Raising a lower bound with dressed operators: 6 electrons in 5 orbitals of the molecule C=NN with the three bonds at N3 each 16° out of plane

The molecule CH₄N₂ (SMILES C=NN, with its heavy atoms numbered from the left), with the three bonds at N3 each 16° out of plane. Bond lengths in Å: C–N2 1.26; N2–N3 1.34. We keep 6 electrons in 5 localized RHF/cc-pVDZ orbitals, and freeze the other 18. Filled in the mean field: 1 = σ(N2–N3), 2 = sp(N2), 3 = π(C–N2). Empty: 4 = π*(C–N2), 5 = σ*(N2–N3).

Let a_p and b_p remove an up and a down electron from orbital p, and E_pq = a_p†a_q + b_p†b_q. Then H = Σ h_pq E_pq + ½ Σ (pq|rs) (E_pq E_rs − δ_qr E_ps) is defined by these rounded integrals, with h_pq = h_qp and (pq|rs) = (qp|rs) = (rs|pq). Any others are set to zero. That can drop small repulsion integrals, apart from their mean field, which we add to h. With that and the rounding, this H is only a model of the active space. Energies are in millihartree.
h11 = −3608, h22 = −3212, h33 = −2671, h44 = −2417, h55 = −2480, h12 = −184, h13 = 7, h14 = −8, h15 = −421, h23 = −3, h25 = −42, h34 = 572, h35 = −3, h45 = −10
(11|11) = 814, (11|22) = 515, (11|33) = 420, (11|44) = 451, (11|55) = 741, (22|22) = 759, (22|33) = 466, (22|44) = 495, (22|55) = 537, (33|33) = 501, (33|44) = 500, (33|55) = 424, (44|44) = 528, (44|55) = 461, (55|55) = 737
(12|12) = 28, (13|13) = 17, (14|14) = 18, (15|15) = 188, (23|23) = 31, (24|24) = 43, (25|25) = 36, (34|34) = 149, (35|35) = 14, (45|45) = 23
(11|12) = 19, (11|14) = 5, (11|15) = 7, (11|25) = 43, (11|34) = −134, (11|35) = 3, (11|45) = 4, (22|12) = 32, (22|14) = 2, (22|15) = 135, (22|34) = −161, (22|45) = 6, (33|15) = 92, (33|25) = −11, (33|34) = −34, (33|45) = 3, (44|12) = 7, (44|15) = 94, (44|25) = −2, (44|34) = −40, (44|35) = −2, (44|45) = 4, (55|12) = 14, (55|14) = 4, (55|15) = 10, (55|25) = 31, (55|34) = −139, (55|35) = 2, (55|45) = 4
(12|15) = 15, (12|25) = 25, (12|34) = −16, (13|14) = −16, (13|15) = 2, (13|23) = 9, (13|24) = −12, (13|35) = 14, (13|45) = −18, (14|23) = −11, (14|24) = 15, (14|34) = −2, (14|35) = −15, (14|45) = 18, (15|25) = −9, (15|34) = −52, (15|45) = 3, (23|24) = −35, (23|35) = 6, (23|45) = −10, (24|35) = −9, (24|45) = 15, (25|34) = −9, (34|45) = −3, (35|45) = −17

E₀ is the lowest energy of this finite-basis H for 6 electrons with total spin 0. ⟨H⟩ is linear in the moments γ_pq = ⟨E_pq⟩ and Γ(pq|rs) = ⟨E_pq E_rs⟩ − δ_qr γ_ps, the spin-free one- and two-electron reduced density matrices (RDMs). As H is real, we can take the state to be real, with γ_pq = γ_qp and Γ(pq|rs) = Γ(rs|pq) = Γ(qp|sr). Minimizing ⟨H⟩ over all values of the moments that meet a chosen set of necessary conditions is a semidefinite program, and gives a lower bound (the variational 2-RDM method, or bootstrap).

Our operators are the excitations E_pq, the triplet excitations M_pq = √6 b_p†a_q, the singlet pairs S_pq = b_q a_p + b_p a_q, the triplet pairs T_pq = √6 a_q a_p, the hole pairs S† and T†, and c_p = √2 a_p and c†. The square roots only clear fractions. Averaging a state over all directions of its spin leaves γ and Γ unchanged, so we always do so, for trial states too. Then γ and Γ determine the averages of our operators' products. Normal ordering gives
⟨E_pq†E_rs⟩ = δ_pr γ_qs + Γ(qp|rs)
⟨M_pq†M_rs⟩ = 3δ_pr γ_qs − Γ(qp|rs) − 2Γ(qs|rp)
⟨S_pq†S_rs⟩ = Γ(pr|qs) + Γ(ps|qr)
⟨T_pq†T_rs⟩ = Γ(pr|qs) − Γ(ps|qr)
For holes, add 2δ_pq w_rs + 2δ_rs w_pq − δ_ps w_rq − δ_rq w_ps to each Γ(pq|rs), where w = δ − γ.

The N-representability conditions that we impose are:
- Sum rules, two for the number of electrons and one for the total spin: Σ γ_pp = 6, Σ_r Γ(pq|rr) = 5γ_pq and Σ_r Γ(pr|rq) = −γ_pq.
- Box bounds: 0 ≤ γ_pp ≤ 2, 0 ≤ Γ(pp|qq) ≤ 4, and any other γ is within ±1 and Γ within ±2.
- ⟨A†A⟩ ≥ 0 for each single operator A above.
- The square O†O has ⟨O†O⟩ ≥ 0 for every real combination O of the operators in a chosen basis, so that their moment matrix ⟨A†B⟩ is positive semidefinite. It has a block for each type of operator, and the constant 1 counts as type E. Complete blocks give the P (S, T), Q (S†, T†) and G (E, M) conditions.

This H is small enough to diagonalize, so we do that first. To make a trial state, we take the main kets of the exact lowest state, and optimize and round their amplitudes. This trial state, which we don't normalize, gives an upper bound. In its kets, pq creates the singlet pair a_p†b_q† + a_q†b_p†, and pp creates a_p†b_p†.
ψ = 200|11 22 33⟩ − 37|11 22 44⟩ − 16|22 33 55⟩ − 7|11 33 44⟩ − 4|11 33 55⟩ − 3|13 22 45⟩ + 3|22 44 55⟩ − 2|12 33 55⟩ + 2|15 22 34⟩ − |11 23 45⟩
Its energy is U ≈ −11505.649, and its correlation energy, counted from its first ket, is 50. The orbitals hold 1.99, 2.00, 1.93, 0.07 and 0.02 electrons, each rounded separately. By the gap we mean U minus the lower bound, and by a gain or loss a rise or fall of the lower bound. We also solve with complete blocks beforehand, and use that bound and E₀ to judge our progress and decide when to stop.

We start with the operators that come nearest to annihilating ψ, those whose ⟨A†A⟩ in ψ is under 0.1 times its average over all states with this number and spin:
Block E: all but the constant, E11, E22, E33, E41, E42, E43, E51, E52, E53 and E54
Block M: all but M31, M32, M34, M41, M42, M43, M51, M52, M53 and M54
Block S: all but S11, S12, S13, S22, S23 and S33
Block S†: all but S33†, S35†, S44†, S45† and S55†
Block T: T15, T25, T34, T35, T45
Block T†: all but T35† and T45†
Block c: c4, c5
Block c†: c1†, c2†, c3†
The bound is then −12806.

The solver's cost grows with the size of the moment matrix, so here we add dressed operators: fixed combinations of up to 6 terms, each of which takes only one row. To find candidates, we take the matrix that each block would have if it were complete, as 1 − θ times its value at the minimizer plus θ times its value in ψ. We search it for small submatrices with a negative eigenvalue, and round the lowest eigenvectors of the most promising. There are three ways to use each: imposing only its own square, adding it to the basis as one operator, so that it can mix with the others in its block, and adding each of its terms separately. Each way includes the one before. At each step we try each candidate as one operator, and keep the one that gains most. Afterwards we compare the three ways for the winner and a random sample of the others. Choices are made before rounding, and ties or very near ties are broken arbitrarily. Gains, losses and computed bounds follow from the rounded gaps, so a very small gain or loss shows as zero. Moments, matrix entries, weights and other diagnostics are each rounded from unrounded values, so they can disagree in the last digits, or show as zero when small. Numbers are computed in floating point unless they are called proved. Proved bounds are rounded outwards, and the windows between them come from the printed numbers, as do percentages. By the minimizer we mean the optimal moments, taken near their analytic centre if they aren't unique.

The dual solution is a certificate: it writes ⟨H⟩ as the bound plus nonnegative terms, such as weighted squares. A term's slack is its value in ψ, so the slacks add up to the gap and show where the bound, or ψ, falls short. In a tight certificate, an operator's square can therefore have a large weight only if the operator nearly annihilates ψ. A certificate's split into squares isn't unique, so squares that we quote in different places can come from different splits.

Step 1. The gap is 1300. We try 36 candidates, and show 5.
Terms with most slack, taking at most one from each block: 188(2 + Γ(15|15)) has 346; 149(2 + Γ(34|34)) has 245.
The off-diagonal moments that lower the minimizer's energy most, relative to ψ, are Γ(22|34) = 2 (0.00 in ψ; coefficient −322 in ⟨H⟩, counting every term with this moment), Γ(15|22) = −2 (0.00 in ψ; coefficient 270 in ⟨H⟩), Γ(11|34) = 2 (0.00 in ψ; coefficient −268 in ⟨H⟩) and Γ(15|33) = −2 (0.00 in ψ; coefficient 184 in ⟨H⟩).
The minimizer has Γ(15|15) = −2 (−0.16 in ψ; coefficient 188 in ⟨H⟩), γ11 = 2, γ55 = 0, Γ(11|11) = 2 and Γ(55|55) = 0. For O = S11† + 0.6 S55†,
⟨O†O⟩ = [4 − 4γ11 + 2Γ(11|11)] + 0.36[4 − 4γ55 + 2Γ(55|55)] + 2.4Γ(15|15) = 0.00 + 1.44 − 4.80 = −3.36, against 1.1 in ψ.
θ | O | ⟨O†O⟩ | in ψ | gain from its square | as one operator | as separate terms
0.7 | E34 − 0.9 E15 + 0.7 E43 − 0.6 E14 − 0.5 E51 − 0.4 E22 | −15 | 1.4 | 19 | 311 | 889
0 | M15 − 0.6 M51 | −5.0 | 1.6 | 263 | 396 | 396
0 | S11† + 0.6 S55† | −3.4 | 1.1 | 263 | 466 | 466
0 | T45† + 0.7 T14† − 0.7 T15† + 0.7 T24† + 0.7 T34† + 0.7 T35† | −15 | 5.9 | 7 | 8 | 10
0.7 | c2† + 0.9 c1† − 0.3 c5† | −1.0 | 0.19 | 3 | 6 | 6
We keep S11† + 0.6 S55†. Since S11† puts an electron into the nearly full σ(N2–N3), it nearly annihilates ψ, and its square averages to only 0.025 there.

Step 2. The gap is 834. We try 36 candidates, and show 5.
The minimizer has Γ(34|34) = −2 (−0.36 in ψ; coefficient 149 in ⟨H⟩) and Γ(14|35) = 2 (0.01 in ψ; coefficient −30 in ⟨H⟩). For A = M34, B = M43 and C = M51,
⟨A†A⟩ = 3γ44 − 2Γ(33|44) − Γ(34|43) = 0.01
⟨A†B⟩ = −3Γ(34|34) = 6, ⟨B†B⟩ = 3γ33 − 2Γ(33|44) − Γ(34|43) = 5.95
⟨A†C⟩ = −2Γ(14|35) − Γ(15|34) = −6, ⟨B†C⟩ = −2Γ(13|45) − Γ(15|43) = −0.01, ⟨C†C⟩ = 3γ11 − 2Γ(11|55) − Γ(15|51) = 5.93
So O = A − 0.5B + 0.5C has ⟨O†O⟩ = −9.0, against 2.0 in ψ.
θ | O | ⟨O†O⟩ | in ψ | gain from its square | as one operator | as separate terms
0.7 | M34 − 0.9 M14 − 0.5 M43 + 0.4 M41 | −18 | 1.5 | 15 | 45 | 653
0 | M34 − 0.5 M43 + 0.5 M51 | −9.0 | 2.0 | 171 | 272 | 419
0.7 | S33† + S44† + 0.8 S12† − 0.8 S13† + 0.8 S22† + 0.7 S11† | −29 | 2.4 | 134 | 372 | 486
0.7 | c3† − 0.9 c1† + 0.3 c4† − 0.1 c5† | −1.1 | 0.27 | 4 | 5 | 6
0.7 | c1† − 0.7 c3† − 0.3 c4† | −0.82 | 0.22 | 3 | 4 | 4
We keep S33† + S44† + 0.8 S12† − 0.8 S13† + 0.8 S22† + 0.7 S11†. Since S22† puts an electron into the nearly full sp(N2), it nearly annihilates ψ, and its square averages to only 0.0062 there.

Step 3. The gap is 462. We try 26 candidates, and show 5.
Terms with most slack: 104(2 − Γ(15|34)) has 201; the square of S33† + S44† + 0.38 S15† + 0.18 S12† + … with weight 37 has 95.
Off the diagonal, the energy is lowered most by Γ(15|34) = 2 (0.07 in ψ; coefficient −104 in ⟨H⟩), Γ(34|34) = −0.99 (−0.36 in ψ; coefficient 149 in ⟨H⟩), Γ(14|35) = 2 (0.01 in ψ; coefficient −30 in ⟨H⟩) and Γ(24|35) = 2 (0.01 in ψ; coefficient −18 in ⟨H⟩).
The minimizer has Γ(24|35) = 2 (0.01 in ψ; coefficient −18 in ⟨H⟩) and Γ(25|34) = 2 (0.01 in ψ; coefficient −18 in ⟨H⟩). For A = S45†, B = S13† and C = S23†,
⟨A†A⟩ = 2 − γ44 − γ55 + Γ(44|55) + Γ(45|54) = 1.99
⟨A†B⟩ = Γ(14|35) + Γ(15|34) = 4, ⟨B†B⟩ = 2 − γ11 − γ33 + Γ(11|33) + Γ(13|31) = 0.00
⟨A†C⟩ = Γ(24|35) + Γ(25|34) = 4, ⟨B†C⟩ = −γ12 + Γ(12|33) + Γ(13|32) = 0.00, ⟨C†C⟩ = 2 − γ22 − γ33 + Γ(22|33) + Γ(23|32) = 0.00
So O = A − 0.8B − 0.8C has ⟨O†O⟩ = −11, against 1.8 in ψ.
θ | O | ⟨O†O⟩ | in ψ | gain from its square | as one operator | as separate terms
0.7 | E34 − 0.6 E15 − 0.6 E25 + 0.5 E43 − 0.3 E51 − 0.2 E52 | −4.7 | 0.34 | 130 | 316 | 330
0.7 | E15 + E25 − 0.5 E43 | −3.5 | 0.42 | 63 | 316 | 316
0.7 | M34 − 0.6 M15 − 0.6 M25 − 0.5 M43 + 0.3 M51 + 0.2 M52 | −14 | 1.1 | 148 | 168 | 242
0.7 | S45 − 0.5 S13 | −3.5 | 0.41 | 105 | 116 | 116
0 | S45† − 0.8 S13† − 0.8 S23† | −11 | 1.8 | 122 | 191 | 191
We keep E15 + E25 − 0.5 E43.

Step 4. The gap is 145.7. We try 26 candidates, and show 4.
Terms with most slack: 30(2 − Γ(14|35)) has 60; 18(2 − Γ(24|35)) has 36.
The minimizer has Γ(14|35) = 2 (0.01 in ψ; coefficient −30 in ⟨H⟩) and Γ(24|35) = 2 (0.01 in ψ; coefficient −18 in ⟨H⟩). For A = S45, B = S13 and C = S23,
⟨A†A⟩ = Γ(44|55) + Γ(45|54) = 0.04
⟨A†B⟩ = Γ(14|35) + Γ(15|34) = 2.28, ⟨B†B⟩ = Γ(11|33) + Γ(13|31) = 1.92
⟨A†C⟩ = Γ(24|35) + Γ(25|34) = 1.98, ⟨B†C⟩ = Γ(12|33) + Γ(13|32) = 0.00, ⟨C†C⟩ = Γ(22|33) + Γ(23|32) = 1.94
So O = A − 0.6B − 0.5C has ⟨O†O⟩ = −3.5, against 1.1 in ψ.
θ | O | ⟨O†O⟩ | in ψ | gain from its square | as one operator | as separate terms
0.7 | E35 − 0.6 E24 − 0.5 E14 + 0.5 E53 − 0.3 E42 − 0.2 E41 | −4.8 | 0.69 | 58.9 | 100.8 | 102.1
0.7 | E14 + E24 − 0.5 E53 | −3.5 | 0.46 | 63.0 | 100.6 | 100.6
0 | S45 − 0.6 S13 − 0.5 S23 | −3.5 | 1.1 | 62.5 | 78.1 | 93.9
0.7 | T23† + 0.7 T13† − 0.2 T45† | −1.0 | 0.25 | 45.9 | 65.3 | 65.3
We keep E35 − 0.6 E24 − 0.5 E14 + 0.5 E53 − 0.3 E42 − 0.2 E41.

If a square averages to −v at the minimizer, forcing it up to zero should raise the bound by about kv²/2, where k is its stiffness. A new operator often gains more than that, since it allows other squares too. One extra solve gives the stiffness of every square: 1/k = gᵀ(∇²Φ)⁻¹g, where g is the gradient of that average with respect to the independent moments, and Φ = −μ Σ log det is the interior-point solver's barrier, summed over the blocks and scalar inequalities, at the central path's point with μ = gap/200. These estimates can be a poor guide, so we leave them out at steps where box bounds account for much of the gap, and out of a step's table if that has an estimate far above the gap.

Step 5. The gap is 44.9. We try 20 candidates, and show 5.
Slack in each block or other part of the certificate, leaving out any that rounds to zero: single operators 6.0, E 23.0, M 2.6, S 4.1, S† 8.7, T† 0.5.
The minimizer has Γ(15|43) = −0.08 (−0.02 in ψ; coefficient −104 in ⟨H⟩). For A = T35, B = T14 and C = T13,
⟨A†A⟩ = Γ(33|55) − Γ(35|53) = 0.059
⟨A†B⟩ = Γ(13|45) − Γ(15|43) = 0.114, ⟨B†B⟩ = Γ(11|44) − Γ(14|41) = 0.15
⟨A†C⟩ = Γ(13|35) − Γ(15|33) = −0.16, ⟨B†C⟩ = Γ(11|34) − Γ(13|41) = 0.25, ⟨C†C⟩ = Γ(11|33) − Γ(13|31) = 5.71
So O = A − 0.7B + 0.06C has ⟨O†O⟩ = −0.047, against 0.11 in ψ.
θ | O | ⟨O†O⟩ | in ψ | k | kv²/2 | gain from its square | as one operator | as separate terms
0 | E15 − E34 − 0.4 E43 + 0.3 E51 − 0.2 E55 | −0.18 | 0.14 | 970 | 16 | 9.8 | 15.6 | 15.6
0.7 | M34 − 0.6 M15 − 0.2 M43 + 0.1 M51 | −0.84 | 0.009 | 49 | 17 | 16.6 | 19.8 | 21.4
0 | T35 − 0.7 T14 + 0.06 T13 | −0.047 | 0.11 | 440 | 0.5 | 0.6 | 0.8 | 0.9
0 | T14† − 0.7 T35† + 0.4 T24† − 0.1 T45† | −0.070 | 0.14 | 430 | 1.1 | 0.9 | 1.6 | 2.3
0.7 | T24† − 0.6 T23† + 0.5 T14† + 0.4 T34† − 0.2 T35† | −0.025 | 0.0071 | 780 | 0.2 | 0.6 | 2.0 | 2.0
We keep M34 − 0.6 M15 − 0.2 M43 + 0.1 M51. To see why M15 and M51 go together, note that M15|22 33 55⟩ = −M51|11 22 33⟩. These kets have amplitudes −16 and 200 in ψ, so they cancel in M15 − 0.08 M51. Its square averages to 0.0019 in ψ, against 0.040 for M15 alone.

Step 6. The gap is 25.13. We try 18 candidates, and show 5.
Slack by part: E 12.9, M 3.9, S 1.3, S† 6.4, T† 0.6.
Terms with most slack: the square of E15 − 0.38 E34 − 0.21 E43 + 0.17 E25 + … with weight 234 has 9; the square of S11† + 0.26 S22† + 0.15 S55† − 0.11 S15† + … with weight 287 has 6.
The minimizer has Γ(15|34) = 0.28 (0.07 in ψ; coefficient −104 in ⟨H⟩). For A = E15, B = E34, C = E43 and D = E51,
⟨A†A⟩ = γ55 + Γ(15|51) = 0.04
⟨A†B⟩ = Γ(15|43) = −0.049, ⟨B†B⟩ = γ44 + Γ(34|43) = 0.06
⟨A†C⟩ = Γ(15|34) = 0.28, ⟨B†C⟩ = Γ(34|34) = −0.34, ⟨C†C⟩ = γ33 + Γ(34|43) = 1.94
⟨A†D⟩ = Γ(15|15) = −0.27, ⟨B†D⟩ = Γ(15|34) = 0.28, ⟨C†D⟩ = Γ(15|43) = −0.05, ⟨D†D⟩ = γ11 + Γ(15|51) = 1.96
So O = A − B − 0.3C + 0.3D has ⟨O†O⟩ = −0.14, against 0.084 in ψ.
θ | O | ⟨O†O⟩ | in ψ | k | kv²/2 | gain from its square | as one operator | as separate terms
0 | E15 − E34 − 0.3 E43 + 0.3 E51 | −0.14 | 0.084 | 970 | 10 | 6.71 | 12.97 | 12.97
0.7 | M34 − 0.2 M43 | −0.038 | 0.0029 | 660 | 0.48 | 0.36 | 1.00 | 1.68
0.7 | M34 + 0.6 M15 − 0.2 M43 − 0.04 M51 + 0.02 M52 | −0.089 | 0.0045 | 160 | 0.63 | 0.53 | 1.27 | 2.08
0 | S55 + 0.1 S11 | −0.056 | 0.0039 | 2100 | 3.3 | 3.57 | 5.92 | 5.92
0 | S33† + 0.4 S11† + 0.2 S44† + 0.1 S55† | −0.11 | 0.019 | 130 | 0.79 | 0.74 | 1.69 | 1.69
We keep E15 − E34 − 0.3 E43 + 0.3 E51. Note that E34|11 22 44⟩ = E43|11 22 33⟩. These kets have amplitudes −37 and 200 in ψ, so they cancel in E34 + 0.18 E43. Its square averages to 0.0026 in ψ, against 0.068 for E34 alone.

Step 7. The gap is 12.16. We try 17 candidates, and show 5.
Slack by part: E 4.1, M 4.2, S 1.2, S† 2.1, T† 0.6.
Terms with most slack: the square of M45 + 0.75 M35 − 0.51 M34 − 0.42 M11 + … with weight 35 has 2.0; the square of S11† + 0.54 S22† − 0.31 S15† − 0.21 S12† + … with weight 167 has 1.5.
The minimizer has Γ(33|44) = 0.024 (0.007 in ψ), Γ(34|34) = −0.371 (−0.356 in ψ; coefficient 149 in ⟨H⟩), γ33 = 1.93, γ44 = 0.072 and Γ(34|43) = 0.004. For O = M34 − 0.2 M43,
⟨O†O⟩ = [3γ44 − 2Γ(33|44) − Γ(34|43)] + 0.04[3γ33 − 2Γ(33|44) − Γ(34|43)] + 1.2Γ(34|34) = 0.164 + 0.230 − 0.445 = −0.051, against 0.0029 in ψ.
θ | O | ⟨O†O⟩ | in ψ | k | kv²/2 | gain from its square | as one operator | as separate terms
0 | E55 + 0.7 E11 − 0.7 E33 − 0.7 E44 | −0.058 | 0.0067 | 1100 | 1.9 | 2.22 | 2.96 | 3.30
0 | M34 − 0.2 M43 | −0.051 | 0.0029 | 550 | 0.72 | 0.58 | 1.24 | 1.45
0 | S55 + 0.1 S11 | −0.033 | 0.0039 | 2900 | 1.6 | 1.84 | 3.08 | 3.08
0 | S33† + 0.3 S11† + 0.2 S44† + 0.1 S55† | −0.12 | 0.024 | 120 | 0.86 | 0.62 | 1.83 | 1.83
0.7 | S33† + 0.3 S11† + 0.2 S44† + 0.05 S55† | −0.10 | 0.004 | 230 | 1.2 | 1.02 | 1.83 | 1.83
We keep S55 + 0.1 S11. Note that S55|22 33 55⟩ = S11|11 22 33⟩. These kets have amplitudes −16 and 200 in ψ, so they cancel in S55 + 0.08 S11. Its square averages to 0.0023 in ψ, against 0.028 for S55 alone.

Step 8. The gap is 9.08. We try 17 candidates, and show 6.
The minimizer has Γ(35|35) = −0.12 (0.00 in ψ; coefficient 14 in ⟨H⟩), Γ(33|33) = 1.912 (1.930 in ψ), γ33 = 1.936, γ44 = 0.07, γ55 = 0.02, Γ(34|34) = −0.365, Γ(44|44) = 0.06, Γ(45|45) = 0.00 and Γ(55|55) = 0.02. For O = S33† + 0.2 S44† + 0.1 S55†,
⟨O†O⟩ = [4 − 4γ33 + 2Γ(33|33)] + 0.04[4 − 4γ44 + 2Γ(44|44)] + 0.01[4 − 4γ55 + 2Γ(55|55)] + 0.8Γ(34|34) + 0.4Γ(35|35) + 0.08Γ(45|45) = 0.080 + 0.154 + 0.040 − 0.292 − 0.048 + 0.000 = −0.066, against 0.041 in ψ.
θ | O | ⟨O†O⟩ | in ψ | k | kv²/2 | gain from its square | as one operator | as separate terms
0 | M34 + 0.6 M15 − 0.2 M43 − 0.1 M51 + 0.1 M52 | −0.10 | 0.077 | 84 | 0.42 | 0.44 | 1.50 | 1.76
0.7 | S44 + 0.8 S55 + 0.2 S33 + 0.1 S11 + 0.06 S22 | −0.14 | 0.008 | 95 | 0.93 | 0.88 | 1.36 | 1.98
0 | S33† + 0.2 S44† | −0.061 | 0.0010 | 750 | 1.4 | 1.43 | 1.92 | 1.92
0 | S33† + 0.2 S34† + 0.2 S44† + 0.1 S55† | −0.079 | 0.041 | 140 | 0.44 | 0.40 | 1.92 | 1.92
0.7 | S33† + 0.3 S12† + 0.2 S34† + 0.2 S44† | −0.082 | 0.0011 | 340 | 1.1 | 1.33 | 1.92 | 1.92
0 | S33† + 0.2 S44† + 0.1 S55† | −0.066 | 0.041 | 150 | 0.33 | 0.34 | 1.92 | 1.92
We keep S33† + 0.2 S44†. Note that S33†|11 22 44⟩ = S44†|11 22 33⟩. These kets have amplitudes −37 and 200 in ψ, so they cancel in S33† + 0.18 S44†. Its square averages to 0.0002 in ψ, against 0.13 for S33† alone.

Step 9. The gap is 7.16. We try 21 candidates, and show 6.
Slack by part: E 3.7, M 1.0, S 0.6, S† 1.4, T† 0.5.
Terms with most slack: the square of E45 − 0.5 E31 − 0.48 E35 + 0.32 E23 + … with weight 94 has 1.6; the square of S22† + 0.92 S11† − 0.48 S12† − 0.36 S15† + … with weight 82 has 0.9.
The minimizer has γ44 = 0.086 (0.070 in ψ). For A = T24†, B = T14† and C = T35†,
⟨A†A⟩ = 6 − 3γ22 − 3γ44 + Γ(22|44) − Γ(24|42) = 0.006
⟨A†B⟩ = −3γ12 + Γ(12|44) − Γ(14|42) = −0.016, ⟨B†B⟩ = 6 − 3γ11 − 3γ44 + Γ(11|44) − Γ(14|41) = 0.045
⟨A†C⟩ = Γ(23|45) − Γ(25|43) = 0.014, ⟨B†C⟩ = Γ(13|45) − Γ(15|43) = 0.068, ⟨C†C⟩ = 6 − 3γ33 − 3γ55 + Γ(33|55) − Γ(35|53) = 0.23
So O = A + 0.6B − 0.2C has ⟨O†O⟩ = −0.010, against 0.0089 in ψ.
θ | O | ⟨O†O⟩ | in ψ | k | kv²/2 | gain from its square | as one operator | as separate terms
0.7 | S44 + 0.6 S34 + 0.2 S33 + 0.04 S22 | −0.030 | 0.0036 | 1000 | 0.45 | 0.65 | 0.90 | 1.54
0 | S13† + 0.8 S23† − 0.3 S14† − 0.3 S24† − 0.1 S45† | −0.025 | 0.0063 | 3300 | 1.0 | 1.16 | 1.47 | 1.47
0.7 | S13† + 0.7 S23† − 0.4 S24† − 0.2 S14† − 0.07 S45† | −0.018 | 0.0017 | 5400 | 0.87 | 0.97 | 1.47 | 1.47
0 | T24† + 0.6 T14† − 0.3 T35† + 0.2 T34† | −0.011 | 0.014 | 3000 | 0.18 | 0.19 | 0.27 | 0.27
0 | T24† + 0.6 T14† − 0.2 T35† | −0.010 | 0.0089 | 4000 | 0.20 | 0.20 | 0.27 | 0.27
0.7 | T23† − 0.4 T24† − 0.3 T13† − 0.15 T14† + 0.06 T35† − 0.005 T45† | −0.0024 | 0.00076 | 3400 | 0.01 | 0.02 | 0.21 | 0.31
We keep S13† + 0.8 S23† − 0.3 S14† − 0.3 S24† − 0.1 S45†. Note that S13†|13 22 45⟩ = −2 S45†|11 22 33⟩ and S13†|15 22 34⟩ = S45†|11 22 33⟩. In ψ, |13 22 45⟩, |15 22 34⟩ and |11 22 33⟩ have amplitudes −3, 2 and 200, so they cancel in S13† − 0.04 S45†. Its square averages to 0.00034 in ψ, against 0.0035 for S13† alone.

Step 10. The gap is 5.69. We try 15 candidates, and show 4.
Off the diagonal, the energy is lowered most by Γ(15|22) = −0.018 (0.000 in ψ; coefficient 270 in ⟨H⟩), Γ(22|34) = 0.015 (0.000 in ψ; coefficient −322 in ⟨H⟩) and Γ(11|34) = 0.015 (0.000 in ψ; coefficient −268 in ⟨H⟩).
The minimizer has Γ(35|35) = −0.046 (0.00 in ψ; coefficient 14 in ⟨H⟩), Γ(45|45) = −0.0030 (0.001 in ψ; coefficient 23 in ⟨H⟩), Γ(11|11) = 1.98, Γ(13|13) = 0.01, Γ(14|14) = −0.010, Γ(15|15) = −0.175, Γ(33|33) = 1.92, Γ(34|34) = −0.366, Γ(44|44) = 0.071 and Γ(55|55) = 0.016. For O = S55 + 0.9 S44 + 0.2 S33 + 0.1 S11,
⟨O†O⟩ = 2Γ(55|55) + 1.62Γ(44|44) + 0.08Γ(33|33) + 0.02Γ(11|11) + 3.6Γ(45|45) + 0.8Γ(35|35) + 0.4Γ(15|15) + 0.72Γ(34|34) + 0.36Γ(14|14) + 0.08Γ(13|13) = 0.340 (diagonal) − 0.384 (cross terms) = −0.044, against 0.017 in ψ.
θ | O | ⟨O†O⟩ | in ψ | k | kv²/2 | gain from its square | as one operator | as separate terms
0 | S55 + 0.9 S44 + 0.2 S33 + 0.1 S11 | −0.044 | 0.017 | 190 | 0.18 | 0.17 | 0.33 | 0.33
0 | S55 + 0.9 S44 + 0.2 S33 + 0.1 S11 + 0.1 S22 | −0.063 | 0.019 | 180 | 0.36 | 0.34 | 0.64 | 0.99
0 | S34† + 0.7 S23† + 0.5 S14† + 0.4 S24† − 0.2 S35† − 0.03 S45† | −0.0011 | 0.0078 | 3100 | <0.01 | 0.00 | 0.02 | 0.02
0 | T24† + 0.6 T14† − 0.2 T35† | −0.0052 | 0.0089 | 4500 | 0.06 | 0.06 | 0.10 | 0.10
We keep S55 + 0.9 S44 + 0.2 S33 + 0.1 S11 + 0.1 S22.

With 10 dressed operators, the bound is −11510.70 and the gap is 5.05. We stop here to keep the program small. The operators' squares alone would leave a gap of 251.6, and their separate terms (15 new operators) would leave 4.61.
For comparison, a greedy search with up to 10 plain operators picks these, with the gap after each: E51 → 723; E43 → 412; S44† → 234.3; E53 → 118.7; S55† → 32.3; S33† → 13.86; S45† → 8.60; S11 → 6.80; E52 → 6.14; S22 → 5.78.

Completing every block, which gives all of P, Q and G, would leave a gap of 2.570. Adding the T1 and T2 conditions as well, ⟨O†O + OO†⟩ ≥ 0 for every cubic O, would leave 0.420.

The sum-of-squares certificate for the conditions that we chose, rounded to rational numbers and verified in exact arithmetic, proves E₀ ≥ −11510.70. These are some of its main squares:
weight | operator | slack
385 | E15 − 0.1 E25 + 0.09 E21 + 0.09 E51 + … | 0.3
151 | S11† − 0.29 S15† + 0.14 S25† + 0.09 S55† + … | 0.1
138 | E34 − 0.55 E15 + 0.22 E43 − 0.22 E55 + … | 0.4
133 | S22† + 0.34 S11† − 0.15 S25† − 0.13 S15† + … | 0.4
100 | M55 + 0.78 M44 + 0.55 M11 − 0.38 M21 + … | 0.4
70 | E45 − 0.51 E31 − 0.41 E35 + 0.4 E14 + … | 1.1

With the trial state, we have proved −11510.70 ≤ E₀ ≤ −11505.64, a window of 5.06, or 10% of ψ's correlation energy. Our earlier diagonalization gave E₀ ≈ −11506.05, so the lower bound is off by 4.65 and the upper by 0.41.